An infinite Lieb-lattice sheet of S, with a cell of 7.9 bohr and model ions

The sheet has two perpendicular axes of 7.9 bohr, and each cell holds S at (0, 0, 0), (1/2, 0, 0), (0, 1/2, 0), given as two fractions of those axes and a height z in bohr. The atoms are clamped model ions, with Z = 6, r_c = 0.8 for S. They repel as point charges, and attract an electron by −Z[erf(2r/r_c + 2) + erf(2r/r_c − 2)]/2r. Electrons, N = 18 per cell, move in all of three-dimensional space with kinetic energy p²/2 and repulsion 1/r (atomic units). Bound the ground-state energy per cell, e, in the limit of large periodic supercells. Then do the same for a second geometry (puckered sheet), with N = 24. That sheet has two perpendicular axes of 5.9 and 8.1 bohr, and each cell holds S at ±(0, 0.09, 1.85), ±(1/2, 0.41, 1.85), given as two fractions of those axes and a height z in bohr.

Bounds are rounded outwards (lower ones down, upper ones up). Gaps, percentages and bounds on energy differences come from the printed numbers.

From below. Replace the repulsion by erf(r/s)/r with s = 1.4, which is smaller and has a positive Fourier transform. Its energy then lies above its tangent at any reference charge (Onsager). Neutralize each ion by Gaussian clouds ∝ exp(−r²/w²), with the charges 6 (w = 1.7). The electrons become independent, and a cloud of charge q adds q erf(r/√(w² + s²))/r to its ion's potential, which makes it short-ranged:

r | 0.4 | 0.8 | 2 | 3 | 4
S | 1.9 | −0.81 | −0.60 | −0.11 | −0.015

The constants per cell are −N/(s√π) = −7.254 for the electrons' self-energy, −21.902 for the clouds', and 1.746 from the leftover repulsions Σqq′ erfc(d/√(w² + w′² + s²))/d between sites at distance d. They come from these pairs, at unrounded d:

pair | d | number per cell | energy
S–S | 3.950 | 4 | 1.628
S–S | 5.586 | 4 | 0.116
S–S | 7.900 | 6 | 0.002
others | – | – | 0.0002

Neumann walls can only lower the levels, so cut space at a centred slab of thickness 10. Outside it the potential exceeds −0.0048, so nothing there lies below the Fermi level, −0.0693. Each screened ion's potential is negative from the walls on, so adding its mirror images lowers the potential inside and makes it periodic. Those bands are certified with 2384 cosine and plane waves, where a Schur complement for the others costs 0.0081, and on 36 k-points, where concavity in k costs 0.079. With both allowances they sum to at least −6.862, and the occupied ones, with all but the farthest waves' part of that complement, are:

band | parity | near k = 0 | sampled range | electrons | energy
1 | even in z | −0.849 | −0.849 to −0.790 | 2 | −1.647
2 | even in z | −0.628 | −0.694 to −0.628 | 2 | −1.351
3 | even in z | −0.521 | −0.683 to −0.521 | 2 | −1.183
4 | even in z | −0.447 | −0.447 to −0.262 | 2 | −0.767
5 | even in z | −0.413 | −0.413 to −0.205 | 2 | −0.545
6 | odd in z | −0.282 | −0.282 to −0.213 | 2 | −0.504
7 | even in z | −0.113 | −0.201 to −0.113 | 2 | −0.328
8 | odd in z | −0.093 | −0.151 to −0.093 | 2 | −0.266
9 | odd in z | −0.008 | −0.133 to −0.008 | 0.89 | −0.083
10 | even in z | −0.085 | −0.107 to −0.054 | 1.11 | −0.108
The energies total −6.782. Concavity, the farthest waves and rounding take off another 0.080.

From above. Take Bloch orbitals that vanish on the walls (2207 waves, periodic parts frozen around each of 16 k-points). Confining the electric field to the slab can only raise its energy (Thomson), which bounds the electrostatics by an Ewald sum over mirror images, whose cores only repel. The freezing damps exchange at separation r by no more than a factor 1 − (r/17)², and what lies beyond is negative and dropped.

trial state | kinetic | ions and Hartree ≤ | exchange ≤ | e ≤ | time
unpolarized | 10.576 | −33.206 | −5.728 | −28.35 | 18 s

The lower bound depends on the clouds as follows, each with its own s. The sums list the three constants in the order above, and gaps are relative to the trial state's exchange energy.

clouds | s | constants + bands | e ≥ | gap to −28.35, over 5.728 | time
points (w = 0) | 2.1 | −4.836 − 29.015 + 0.289 − 5.119 | −38.69 | 181% | 2 s
6 (w = 1.7) | 1.4 | −7.254 − 21.902 + 1.746 − 6.862 | −34.28 | 104% | 3 s

At fixed clouds, s trades two losses, measured here in the best trial state: the dropped repulsion erfc(r/s)/r, mirror images included, and the energy of the density's fluctuations about its mean.

s | dropped repulsion | fluctuations | constants + bands | e ≥
0.63 | 0.506 | 10.8 | −16.120 − 24.517 + 0.935 − 1.824 | −41.53
0.98 | 1.26 | 5.54 | −10.363 − 23.470 + 1.207 − 3.243 | −35.87
1.4 | 2.65 | 3.01 | −7.254 − 21.902 + 1.746 − 6.862 | −34.28
1.8 | 4.42 | 1.90 | −5.642 − 20.288 + 2.519 − 11.737 | −35.15
2.1 | 5.99 | 1.42 | −4.836 − 19.088 + 3.280 − 15.859 | −36.51

The walls can also be moved in. The spreads are the electrons' uncertified rms z.

slab | potential outside ≥ | e ≥ (Neumann) | spread | e ≤ (Dirichlet) | spread
6 | −0.33 | −35.81 | some at the floor | −27.70 | 1.08
8 | −0.046 | −34.34 | 1.25 | −28.26 | 1.18
10 | −0.0048 | −34.28 | 1.24 | −28.35 | 1.23

So −34.28 ≤ e ≤ −28.35, a gap of 0.329 per electron. Per cell it is 104% of the trial exchange energy and 21% of the upper bound's size. Narrowing the slab to 6 costs 1.53 below and 0.65 above, and there the proved floor outside, which is not sharp, limits the Fermi level. At s = 1.4 the two losses make up 44.7% and 50.8% of the gap, and the band sum's allowances 1.5%, which leaves 3.0% for the rest.

The second sheet. With s = 1.4 and the clouds 6 (w = 1.7), the pair terms include 1.684 from 4 S–S at 3.927, 0.782 from 2 S–S at 3.977, 0.066 from 4 S–S at 5.900, 0.071 from 8 S–S at 6.229 and 0.034 from 4 S–S at 6.248. In a slab of 13, the floor outside is −0.0074 and the bands fill to −0.0279:

band | near k = 0 | sampled range | electrons | energy
1 | −0.886 | −0.886 to −0.771 | 2 | −1.675
2 | −0.793 | −0.834 to −0.738 | 2 | −1.571
3 | −0.649 | −0.710 to −0.606 | 2 | −1.313
4 | −0.473 | −0.673 to −0.473 | 2 | −1.150
5 | −0.394 | −0.405 to −0.320 | 2 | −0.770
6 | −0.337 | −0.392 to −0.314 | 2 | −0.736
7 | −0.310 | −0.345 to −0.279 | 2 | −0.607
8 | −0.273 | −0.345 to −0.257 | 2 | −0.562
9 | −0.194 | −0.231 to −0.190 | 2 | −0.421
10 | −0.159 | −0.223 to −0.159 | 2 | −0.377
11 | −0.087 | −0.100 to −0.042 | 2 | −0.140
12 | −0.078 | −0.088 to −0.007 | 1.56 | −0.090
13 | −0.067 | −0.067 to 0.035 | 0.44 | −0.023
The energies total −9.435. Concavity, the farthest waves and rounding take off another 0.094.

trial state | kinetic | ions and Hartree ≤ | exchange ≤ | e ≤ | time
unpolarized | 14.545 | −44.459 | −7.714 | −37.62 | 60 s

clouds | s | constants + bands | e ≥ | gap to −37.62, over 7.714 | time
points (w = 0) | 2.2 | −6.155 − 36.929 + 0.624 − 9.474 | −51.94 | 186% | 34 s
6 (w = 1.7) | 1.4 | −9.672 − 29.202 + 2.645 − 9.529 | −45.76 | 106% | 34 s

s | dropped repulsion | fluctuations | constants + bands | e ≥
0.63 | 0.710 | 14.4 | −21.493 − 32.689 + 1.409 − 2.480 | −55.26
0.98 | 1.78 | 7.35 | −13.817 − 31.293 + 1.819 − 4.523 | −47.82
1.4 | 3.78 | 4.01 | −9.672 − 29.202 + 2.645 − 9.529 | −45.76
1.8 | 6.37 | 2.55 | −7.523 − 27.051 + 3.856 − 16.427 | −47.15
2.1 | 8.70 | 1.91 | −6.448 − 25.451 + 5.081 − 22.366 | −49.19

slab | potential outside ≥ | e ≥ (Neumann) | spread | e ≤ (Dirichlet) | spread
9 | −0.41 | −48.62 | some at the floor | −36.83 | 2.09
11 | −0.063 | −45.86 | some at the floor | −37.51 | 2.18
13 | −0.0074 | −45.76 | 2.23 | −37.62 | 2.22

So −45.76 ≤ e ≤ −37.62, a gap of 0.339 per electron. Per atom (3 in the first cell and 4 in the second), the second energy minus the first lies between −1.99 and 2.03, though the upper bounds alone differ by 0.05.